Delsarte–Yudin bounds for 122 particles on the sphere S² with the Gaussian core exp(−25r²)

N = 122 classical particles lie on the unit sphere in ℝ³, and r is the chord between two. The energy E sums exp(−25r²) over all 7381 pairs, and E₀ is its minimum.

Bounds are rounded outwards (lower ones down, upper ones up). Gaps come from the printed bounds, and shares of the gap are rounded so that they add up.

With t = x·y = 1 − r²/2, a pair has f(t) = exp(50t − 50). The zonal polynomials of S² are P₁ = t, P₂ = (3t² − 1)/2, P₃ = (5t³ − 3t)/2, P₄ = (35t⁴ − 30t² + 3)/8, P₅ = (63t⁵ − 70t³ + 15t)/8, P₆ = (231t⁶ − 315t⁴ + 105t² − 5)/16, P₇ = (429t⁷ − 693t⁵ + 315t³ − 35t)/16, … By the addition theorem, each structure factor S_k = 1 + (1/61) Σ_pairs P_k(t) is a sum of squares. For h = Σ c_k P_k,
E = 7442 c₀ − 61 h(1) + Σ_pairs (f − h) + 61 Σ_(k≥1) c_k S_k,
so E₀ ≥ 7442 c₀ − 61 h(1) if h ≤ f and c₁, c₂, … ≥ 0.

Where should h touch f? The uniform moments are ⟨t^j⟩ = 0, 1/3, 0, 1/5, 0, 1/7, 0, 1/9, 0, … If S₁ to S_m vanished, a particle's 121 partners would have Σ t^j = 122⟨t^j⟩ − 1 = −1, 119/3, −1, 117/5, −1, 115/7, −1, 113/9, −1, … up to j = m. Rule m, the Gauss or Radau quadrature for these sums, puts w partners at each root t of a polynomial. As f's derivatives are nonnegative, its Hermite interpolant there is an h ≤ f. Each has c_k ≥ 0, and proves E₀ ≥ 61 Σ w f. The last column is the rule's own 1 + Σ w P_(m+1)(t), which no real configuration can make negative. The table skips some m, and its entries are calculated from the unrounded t and w.
m | polynomial | t (w) | f(t) | lower bound | S_(m+1)
1 | 121t + 1 | −0.008 (121) | 1.3×10⁻²² | 9×10⁻¹⁹ | −59
2 | (t + 1)(90t − 29) | −1 (30.24), 0.322 (90.76) | 3.7×10⁻⁴⁴, 1.9×10⁻¹⁵ | 1×10⁻¹¹ | −66
3 | 177t² + 3t − 58 | −0.581 (60.48), 0.564 (60.52) | 4.7×10⁻³⁵, 3.411×10⁻¹⁰ | 1×10⁻⁶ | −45
4 | (t + 1)(145t² − 55t − 29) | −1 (13.44), −0.296 (61.98), 0.675 (45.59) | 3.7×10⁻⁴⁴, 7.2×10⁻²⁹, 8.951×10⁻⁸ | 0.0002 | −49
7 | 1855t⁴ + 70t³ − 1560t² − 30t + 153 | −0.862 (21.01), −0.346 (39.4), 0.327 (39.41), 0.844 (21.18) | 3.6×10⁻⁴¹, 5.8×10⁻³⁰, 2.4×10⁻¹⁵, 0.0004120 | 0.5 | −33
13 | degree 7 | −0.950 (7.78), −0.745 (16.81), −0.415 (22.95), −0.015 (25.12), 0.385 (22.98), 0.717 (16.94), 0.927 (8.43) | 4.6×10⁻⁴³, 1.3×10⁻³⁸, 1.9×10⁻³¹, 9.2×10⁻²³, 4.476×10⁻¹⁴, 7.189×10⁻⁷, 0.02555 | 13.13 | −22
19 | degree 10 | −0.976 (3.74), −0.876 (8.42), …, 0.605 (13.89), 0.805 (10.38), 0.940 (6.04) | 1.2×10⁻⁴³, 1.9×10⁻⁴¹, …, 2.585×10⁻⁹, 5.790×10⁻⁵, 0.05084 | 18.780 | −1.1
20 | degree 11 | −1 (0.5), −0.964 (4.05), …, 0.605 (13.85), 0.805 (10.36), 0.940 (6.04) | 3.7×10⁻⁴⁴, 2.2×10⁻⁴³, …, 2.675×10⁻⁹, 5.839×10⁻⁵, 0.05088 | 18.785 | 20
At m = 21, the rule has a root outside (−1, 1). Rule 20 has S₂₂ = 9.0, S₂₃ = −14, S₂₄ = 2.4, S₂₅ = −2.5, S₂₆ = 1.1.

Rule 20 violates S₂₃ ≥ 0. Linear programs go further, with h ≤ f proved in interval arithmetic.
degree | k > 20 held at S_k ≈ 0 | nearest shells t (w) with w ≥ 0.01, uncertified | lower bound | next S_k ≤ −0.002 (k ≤ 50) | seconds
23 | 23 | 0.607 (13.71), 0.805 (10.32), 0.94 (6.03) | 18.796 | S₂₄ = −7.3 | 0.09
24 | 23, 24 | 0.608 (13.61), 0.806 (10.3), 0.94 (6.03) | 18.800 | S₂₅ = −11 | 0.09
25 | 23, 24, 25 | 0.614 (12.99), 0.807 (10.17), 0.941 (6.01) | 18.824 | S₂₆ = −8.0 | 0.1
26 | 22, 23, 24, 25, 26 | 0.62 (12.23), 0.807 (10.09), 0.941 (6.01) | 18.836 | S₂₇ = −12 | 0.1
50 | 22, 23, 24, 25, 26, 27, 28, 29, 30, 31, 32, 33, 34, 37, 38, 39, 40, 44, 45, 46, 47, 48, 49, 50 | 0.772 (5.6), 0.828 (5.58), 0.941 (5.87) | 18.965 | – | 0.3

The best of 1000 numerical descents has, numerically, the point group Ih, 4 kinds of site (60 + 30 + 20 + 12) and the Delaunay coordinations 5 (×12), 6 (×110), with t from −1 to 0.948. Its verified energy gives 18.965 ≤ E₀ ≤ 19.260. Relative to the upper bound, the gap is 100% at degree 1, 100% at 2, 100% at 3, 100% at 4, 97% at 7, 32% at 13, 2.5% at 19, 2.5% at 20, 2.4% at 23, 2.4% at 24, 2.3% at 25, 2.2% at 26 and 1.5% at 50.

Of the remaining gap of 0.295, Σ (f − h) supplies 43.1% (all shares are uncertified, and from unrounded values). Here the trial's pairs are assigned to the relaxed optimum's nearest shell in t, for the first 7 of 23:
r | partners, relaxed | partners, trial | share of gap
0.343 | 5.87 | 5.9 | 40.1%
0.587 | 5.58 | 5.9 | 2.3%
0.676 | 5.60 | 5.41 | 0.4%
0.880 | 10.3 | 10.82 | 0.3%
0.989 | 5.17 | 5.41 | under 0.1%
1.121 | 3.83 | 2.95 | under 0.1%
1.161 | 9.63 | 10.82 | under 0.1%
The S_k supply 56.9%, with 21.2% from those that the next table leaves out. Forbidding P_k at degree 50 adds the last column to the relative gap. A 0 means zero within the solvers' tolerance.
k | c_k | relaxed S_k | trial S_k | share of gap | loss
1 | 0.0221 | 0 | 0 | 0% | 98%
2 | 0.0351 | 0 | 0 | 0% | 98%
10 | 0.0418 | 0 | 0.011 | 9.9% | 70%
18 | 0.00127 | 0 | 0.071 | 1.9% | 2.1%
19 | 0.000357 | 0 | 0 | 0% | 0.43%
20 | 0 | 8.0 | 13 | 0% | 0
21 | 0 | 9.5 | 0 | 0% | 0
22 | 0.000185 | 0 | 3.3 | 12.8% | 0.12%
23 | 0.000426 | 0 | 0 | 0% | 0.51%
24 | 0.000636 | 0 | 0.84 | 11.1% | 0.45%

No slack term can exceed the gap, so a ground state has every r ≥ 0.08 (by interval bounds on the last f − h; the trial's least is 0.322) and S₁ ≤ 0.295/(61c₁) ≤ 0.22, or |Σx| ≤ 5.2.